Quantum Max Cut on a graph with 7 vertices and 14 edges

On 7 qubits, hᵢⱼ = (1 − SWAPᵢⱼ)/2 projects on a singlet. Bound the top eigenvalue λ of Σ hᵢⱼ over the 14 edges 1–2, 1–7, 2–3, 2–5, 2–6, 2–7, 3–4, 3–5, 4–5, 4–6, 4–7, 5–6, 5–7, 6–7.

Bounds are rounded outwards (lower ones down, upper ones up). Percentages come from the printed bounds, and the share of λ that the matching achieves is rounded down.

Any state's score bounds λ from below. A maximum cut, {1,3,6,7} | {2,4,5}, misses 1–7, 2–5, 4–5, 6–7, and scores 10/2 as a product state. Singlets on the matching 2–6, 3–4, 5–7 leave 1/4 on the other edges, and score 3 + 11/4 = 5.75.

From above, a star of d edges has Σh ≤ (d+1)/2, so the positive parts of 2⟨h⟩ − 1 form a fractional matching. Its dual, yᵢ + yⱼ ≥ 1 with y = 1/2 on every vertex, gives λ ≤ (14 + 3.5)/2 = 8.75.

Squares of Hermitian operators are nonnegative, and expand by h² = h and {hᵢⱼ, hᵢₖ} = (hᵢⱼ + hᵢₖ − hⱼₖ)/2.
  (10 − 4(h₁₂ + h₂₃ + h₂₅) − 5h₂₆ − h₂₇)² = 100 − 36(h₁₂ + h₂₃ + h₂₅) − 42.5h₂₆ − 10.5h₂₇ − 8(h₁₃ + h₁₅ + h₃₅) − 10(h₁₆ + h₃₆ + h₅₆) − 2(h₁₇ + h₃₇ + h₅₇) − 2.5h₆₇, weight 3
  (9 − 5(h₂₃ + h₃₄ + h₃₅))² = 81 − 40(h₂₃ + h₃₄ + h₃₅) − 12.5(h₂₄ + h₂₅ + h₄₅), weight 3
  (2 − (h₃₄ + h₄₅ + h₄₆ + h₄₇))² = 4 − 1.5(h₃₄ + h₄₅ + h₄₆ + h₄₇) − 0.5(h₃₅ + h₃₆ + h₃₇ + h₅₆ + h₅₇ + h₆₇), weight 80
  (10 − 4(h₂₅ + h₄₅) − 5(h₃₅ + h₅₆ + h₅₇))² = 100 − 26(h₂₅ + h₄₅) − 30(h₃₅ + h₅₆ + h₅₇) − 10(h₂₃ + h₂₆ + h₂₇ + h₃₄ + h₄₆ + h₄₇) − 8h₂₄ − 12.5(h₃₆ + h₃₇ + h₆₇), weight 2
  (2 − (h₂₆ + h₄₆ + h₅₆ + h₆₇))² = 4 − 1.5(h₂₆ + h₄₆ + h₅₆ + h₆₇) − 0.5(h₂₄ + h₂₅ + h₂₇ + h₄₅ + h₄₇ + h₅₇), weight 72
  (6 − 3(h₁₇ + h₅₇) − h₂₇ − 2(h₄₇ + h₆₇))² = 36 − 15(h₁₇ + h₅₇) − 6h₂₇ − 11(h₄₇ + h₆₇) − 1.5(h₁₂ + h₂₅) − 3(h₁₄ + h₁₆ + h₄₅ + h₅₆) − 4.5h₁₅ − (h₂₄ + h₂₆) − 2h₄₆, weight 8
  (3 − 2(h₁₂ + h₁₇ + h₂₇))² = 9 − 6(h₁₂ + h₁₇ + h₂₇), weight 23
  (3 − 2(h₂₃ + h₂₅ + h₃₅))² = 9 − 6(h₂₃ + h₂₅ + h₃₅), weight 3
The weighted sum is ≥ 0, with constant 3×100 + 3×81 + 80×4 + 2×100 + 72×4 + 8×36 + 23×9 + 3×9 = 1873. Dropping non-edges, each coefficient of −h should reach 264:
  1–2: 3×36 + 8×1.5 + 23×6 = 258, short by 6
  1–7: 3×2 + 8×15 + 23×6 = 264
  2–3: 3×36 + 3×40 + 2×10 + 3×6 = 266
  2–5: 3×36 + 3×12.5 + 2×26 + 72×0.5 + 8×1.5 + 3×6 = 263.5, short by 0.5
  2–6: 3×42.5 + 2×10 + 72×1.5 + 8×1 = 263.5, short by 0.5
  2–7: 3×10.5 + 2×10 + 72×0.5 + 8×6 + 23×6 = 273.5
  3–4: 3×40 + 80×1.5 + 2×10 = 260, short by 4
  3–5: 3×8 + 3×40 + 80×0.5 + 2×30 + 3×6 = 262, short by 2
  4–5: 3×12.5 + 80×1.5 + 2×26 + 72×0.5 + 8×3 = 269.5
  4–6: 80×1.5 + 2×10 + 72×1.5 + 8×2 = 264
  4–7: 80×1.5 + 2×10 + 72×0.5 + 8×11 = 264
  5–6: 3×10 + 80×0.5 + 2×30 + 72×1.5 + 8×3 = 262, short by 2
  5–7: 3×2 + 80×0.5 + 2×30 + 72×0.5 + 8×15 = 262, short by 2
  6–7: 3×2.5 + 80×0.5 + 2×12.5 + 72×1.5 + 8×11 = 268.5
Since h ≤ 1, λ ≤ (1873 + 17)/264 < 7.1591.

Diagonalization certifies 6.68154 ≤ λ ≤ 6.68155. Measured from the lower end, the stars are 31% off and these squares 7.1%. At level k of a hierarchy, a semidefinite program finds the best sum of squares of degree-k polynomials in Paulis or swaps:
  Pauli level 1 (21 moments): λ ≤ 8.5726, 28% off
  swap level 1 (126 moments): λ ≤ 6.8056, 1.9% off
  Pauli level 2 (126 moments): λ ≤ 6.7466, 0.97% off
  swap level 2 (231 moments, 2 s): λ ≤ 6.68155, <0.001% off

Uncertified ⟨h⟩ at swap level 1 (in brackets, the top eigenstate): 0.57 (0.50) on 1–2, 0.62 (0.50) on 1–7, 0.56 (0.63) on 2–3, 0.24 (0.22) on 2–5, 0.69 (0.71) on 2–6, 0.24 (0.34) on 2–7, 0.69 (0.72) on 3–4, 0.58 (0.48) on 3–5, 0.13 (0.10) on 4–5, 0.69 (0.69) on 4–6, 0.45 (0.49) on 4–7, 0.42 (0.33) on 5–6, 0.72 (0.81) on 5–7, 0.20 (0.16) on 6–7. The relaxation puts 7.739 on the 21 pairs within {1…7}, where a total spin ≥ 1/2 allows (7 − 1)(7 + 3)/8 = 7.5. That constraint alone gives 6.7128, closing 75% of the gap.

Total spin 7/2 scores 0. For each lower total spin S, the top eigenvalue, and its bound from swap level 1 with ⟨hS²⟩ = S(S+1)⟨h⟩ imposed:
  S = 5/2, irrep [6,1], dimension 7 − 1 = 6: x/2 ≈ 3.294, where x³ − 14x² + 59x − 67 = 0; bound 3.295
  S = 3/2, irrep [5,2], dimension 21 − 7 = 14: 5.545; bound 5.555
  S = 1/2, irrep [4,3], dimension 35 − 21 = 14: 6.682; bound 6.700
Only S = 1/2 has a bound reaching λ.

By the printed squares alone, the matching achieves 5.75/7.1591 ≥ 80.3% of λ.